Casimir bounds for Cu₁₀Fe₅ as a pentagonal prism with all its sides capped

Sites 1…10 are Cu²⁺ (s = 1/2); sites 11…15 are Fe³⁺ (s = 5/2). H = Σ J Sᵢ·Sⱼ over 35 bonds (model values, cm⁻¹):
J = 60 on 1–6, 2–7, 3–8, 4–9, 5–10
J = 40 on 1–11, 1–15, 2–11, 2–12, 3–12, 3–13, 4–13, 4–14, 5–14, 5–15, 6–11, 6–15, 7–11, 7–12, 8–12, 8–13, 9–13, 9–14, 10–14, 10–15
J = −20 on 1–2, 1–5, 2–3, 3–4, 4–5, 6–7, 6–10, 7–8, 8–9, 9–10
Bound E₀, the lowest of its 7,962,624 energies, by splitting H into solvable pieces.

Bounds, including those in the coupled state's steps, are rounded outwards (lower ones down, upper ones up). Gaps, the slack and its shares come from the printed numbers.

If H is a sum of pieces, E₀ is at least the sum of their lowest eigenvalues. S(A) sums the spins on the sites A, so S(A)² = Σ s(s+1) + 2Σ Sᵢ·Sⱼ. Two such spins of sizes a and b, coupled to c (written a ⊗ b → c), have S(A)·S(B) = [c(c+1) − a(a+1) − b(b+1)]/2. Images are under the 20 symmetries generated by (2 5)(3 4)(7 10)(8 9)(11 15)(12 14), (1 2)(3 5)(6 7)(8 10)(12 15)(13 14) and (1 6)(2 7)(3 8)(4 9)(5 10).

Minimizing each bond, E₀ ≥ −10×20×(1/2)×(1/2) − 5×60×(1/2)×(1/2 + 1) − 20×40×(1/2)×(5/2 + 1) = −1675. That would need S₁·S(6,11,15) = −0.75 − 2×1.75 = −4.25, below its minimum −3.25.

A star is a site with some of its neighbours. A linear program shares the couplings among stars:
  30 S₁·S(6,11,15) ≥ −30×(1/2)×(11/2 + 1) = −97.5 [10 images]
  10 S₁·S(11,15) ≥ −10×(1/2)×(5 + 1) = −30 [10 images]
  −20 S₁·S₂ ≥ −20×(1/2)×(1/2) = −5; likewise S₁·S₅, S₂·S₃, S₃·S₄, S₄·S₅, S₆·S₇, S₆·S₁₀, S₇·S₈, S₈·S₉ and S₉·S₁₀
Pairs in several pieces get their full J: 2×30 = 60 on 1–6; 30 + 10 = 40 on 1–11 (and pairs equivalent by symmetry). So E₀ ≥ −10×97.5 − 10×30 − 10×5 = −1325. Triangles such as S(1,2,11)² gain nothing. Bicliques such as S(1,7)·S(2,6,11) gain nothing.

S(A)², S(B)² and S(A)·S(B) commute, so mixed pieces are solvable too, bonded or not:
  40 S(1,6)·S(11,15) + 30 S(1,6)² is least at 1 ⊗ 5 → 4: 40×(−6) + 30×2 = −180 [5 images]
  −20 S₁·S₂ ≥ −20×(1/2)×(1/2) = −5; likewise S₁·S₅, S₂·S₃, S₃·S₄, S₄·S₅, S₆·S₇, S₆·S₁₀, S₇·S₈, S₈·S₉ and S₉·S₁₀
Subtract the squares' s(s+1) terms, 300×0.75 = 225. So E₀ ≥ −5×180 − 10×5 − 225 = −1175.

Any state's mean energy bounds E₀ from above. A collinear state with 11…15 down frustrates 1–6, 2–7, 3–8, 4–9, 5–10 and gives −20×50 − 10×5 + 5×15 = −975. In a coupled state Sᵢ acts as gᵢS(A) (projection theorem), with g = 1 at first. Joining A to B adds the energy K times the product S(A)·S(B), where K = Σ J gᵢgⱼ over the bonds between them:
  Align S(1,6) to 1: g = 1/2, inner bonds 60×0.25 = 15.
  Align S(2,4,7,9) to 2: g = 1/4, inner bonds 2×60×0.25 = 30.
  Align S(3,8) to 1: g = 1/2, inner bonds 60×0.25 = 15.
  Align S(5,10) to 1: g = 1/2, inner bonds 60×0.25 = 15.
  Align S(11,15) to 5: g = 1/2.
  Align S(12,13) to 5: g = 1/2.
  S(1,6) with S(11,15), 1 ⊗ 5 → 4: product (20 − 2 − 30)/2 = −6, K = 4×40×(1/2)×(1/2) = 40, energy −240; g scales by (2 − 6)/20 = −1/5 and 6/5.
  S(3,8) with S(12,13), 1 ⊗ 5 → 4: product (20 − 2 − 30)/2 = −6, K = 4×40×(1/2)×(1/2) = 40, energy −240; g scales by (2 − 6)/20 = −1/5 and 6/5.
  S(1,6,11,15) with S₁₄, 4 ⊗ 5/2 → 13/2: product (48.75 − 20 − 8.75)/2 = 10, K = 0, energy 0; g scales by (20 + 10)/48.75 = 8/13 and 5/13.
  S(1,6,11,14,15) with S(5,10), 13/2 ⊗ 1 → 11/2: product (35.75 − 48.75 − 2)/2 = −7.5, K = −2×20×(−4/65)×(1/2) + 2×40×(5/13)×(1/2) + 2×40×(24/65)×(1/2) = 408/13, energy −3060/13; g scales by (48.75 − 7.5)/35.75 = 15/13 and −2/13.
  S(1,5,6,10,11,14,15) with S(3,8,12,13), 11/2 ⊗ 4 → 19/2: product (99.75 − 35.75 − 20)/2 = 22, K = 0, energy 0; g scales by (35.75 + 22)/99.75 = 11/19 and 8/19.
  S(1,3,5,6,8,10…15) with S(2,4,7,9), 19/2 ⊗ 2 → 15/2: product (63.75 − 99.75 − 6)/2 = −21, K > 21.8754, energy < −459.38.
So E₀ ≤ 3×15 + 30 − 2×240 − 3060/13 − 459.38 < −1099.7, with S = 15/2.

method | certified E₀ | relative gap to −1151.4
35 bonds | ≥ −1675.0 | 45%
+ 315 stars | ≥ −1325.0 | 15%
+ 20 triangles | ≥ −1325.0 | 15%
+ 40 bicliques | ≥ −1325.0 | 15%
15 pieces as above | ≥ −1175.0 | 2.0%
SDP, ⟨O†O⟩ ≥ 0 for O linear in the spins (10 moments, <0.1 s) | ≥ −1974.4 | 71%
SDP, O quadratic (282 moments, 0.4 s) | ≥ −1153.6 | 0.19%
collinear | ≤ −975.0 | 15%
coupled | ≤ −1099.7 | 4.5%
matrix-product state (80 multiplets kept, S = 15/2, 2 s) | ≤ −1151.4 | 0

Uncertified ⟨Sᵢ·Sⱼ⟩, averaged over images, in the matrix-product state (coupled state in brackets): 0.22 (0.22) on 1–2, 0.25 (0.25) on 1–6, −1.48 (−1.41) on 1–11. The last split's slack, −1151.4 + 1175 = 23.6, divides among its pieces by how far their means in that state (from unrounded correlations) exceed their minima:
piece | mean | minimum | share with images
40 S(1,6)·S(11,15) + 30 S(1,6)² | −176.48 | −180 | 75%
−20 S₁·S₂ | −4.41 | −5 | 25%